The one-dimensional soft-Coulomb model of [Be–H]³⁺

Two electrons on a continuous line repel by w(r) = 1/√(r² + 1), in atomic units. Fixed nuclei of charges 4 and 1 at x = −2.5 and 2.5 attract each with v(x) = −4/√((x + 2.5)² + 1) − 1/√((x − 2.5)² + 1). E is the lowest singlet. Nuclear repulsion is not included.

Bounds, including those on v and orbital energies, are rounded outwards (lower ones down, upper ones up). Gaps come from the printed numbers.

Cutting the line at ±8 with Neumann conditions can only lower E, and v ≥ −0.811 outside. With one or two electrons out there, their repulsion dropped and the rest bounded as below, the energy is at least −3.409 − 0.811 = −4.220 or −2 × 0.811 = −1.622. So a lower bound for |x| < 8 holds on the whole line, up to −4.220.

At the nuclei, v(−2.5) = −4 − 1/√26 = −4.196 and v(2.5) = −4/√26 − 1 = −1.784. Inside the cuts, orbitals 1 to 4 have energies of at least −3.409, −2.216, −1.639, −1.420. Dropping w gives E ≥ −2 × 3.409 = −6.818.

A preliminary trial state gives E ≤ −6.01. Bazley's inequality w ≥ P[P(w + c)⁻¹P]⁻¹P − c holds for any projection P and shift c > 0. If P keeps the orbital products with energy under the cutoff −6.01 + c, all others stay at or above −6.01, and a finite matrix gives the bound. For the orbitals (1,1) alone, ⟨w⟩ ≈ 0.815 would become 1/0.6695 − 0.7 ≈ 0.794 at c = 0.7. The cutoff −5.31 keeps (1,1) and (1,2), where 1/(w + 0.7) ≈ [[0.669, −0.004], [−0.004, 0.710]]. From unrounded entries and orbital energies, H becomes [[−6.0239, 0.0084], [0.0084, −4.9153]], which gives −6.024. The best trial state's main configurations in the first eight orbitals have these uncertified weights.
orbitals | energy | in that matrix's lowest state | in the best trial state
(1,1) | −2 × 3.409 = −6.818 | 0.9999 | 0.9936
(1,3) | −3.409 − 1.639 = −5.048 | left out | 0.0025
(2,2) | −2 × 2.216 = −4.432 | left out | 0.0018
(1,4) | −3.409 − 1.420 = −4.829 | left out | 0.0013
all others | – | 0.0001 | 0.0008

Rayleigh–Ritz with walls at ±8 gives upper bounds, and gaps are relative to w's effect, 0.802.
c | cutoff | Neumann states | lower | upper | gap | time
0.7 | −5.31 | 2 | −6.024 | −6.003 | 2.6% | 20 ms
1.5 | −4.51 | 5 | −6.0175 | −6.0091 | 1.0% | 20 ms
3 | −3.01 | 18 | −6.0160 | −6.0149 | 0.14% | 20 ms
5 | −1.01 | 57 | −6.01573 | −6.01549 | 0.030% | 30 ms
10 | 3.99 | 168 | −6.015669 | −6.015650 | 0.0024% | 50 ms
So −6.015669 ≤ E ≤ −6.015650. Removing one electron leaves [Be–H]⁴⁺ in [−3.40885, −3.40884], costing 2.606800 to 2.606829.

Moving the two nuclei gives:
distance | nuclear repulsion | that plus E
4 | 4w(4) = 0.9701 | [−5.14664, −5.14663]
4.5 | 4w(4.5) = 0.8677 | [−5.19279, −5.19278]
5 | 4w(5) = 0.7844645 | [−5.231205, −5.231185]
5.5 | 4w(5.5) = 0.7155 | [−5.26353, −5.26352]
6.5 | 4w(6.5) = 0.6082 | [−5.31468, −5.31467]
The total falls at each step outwards.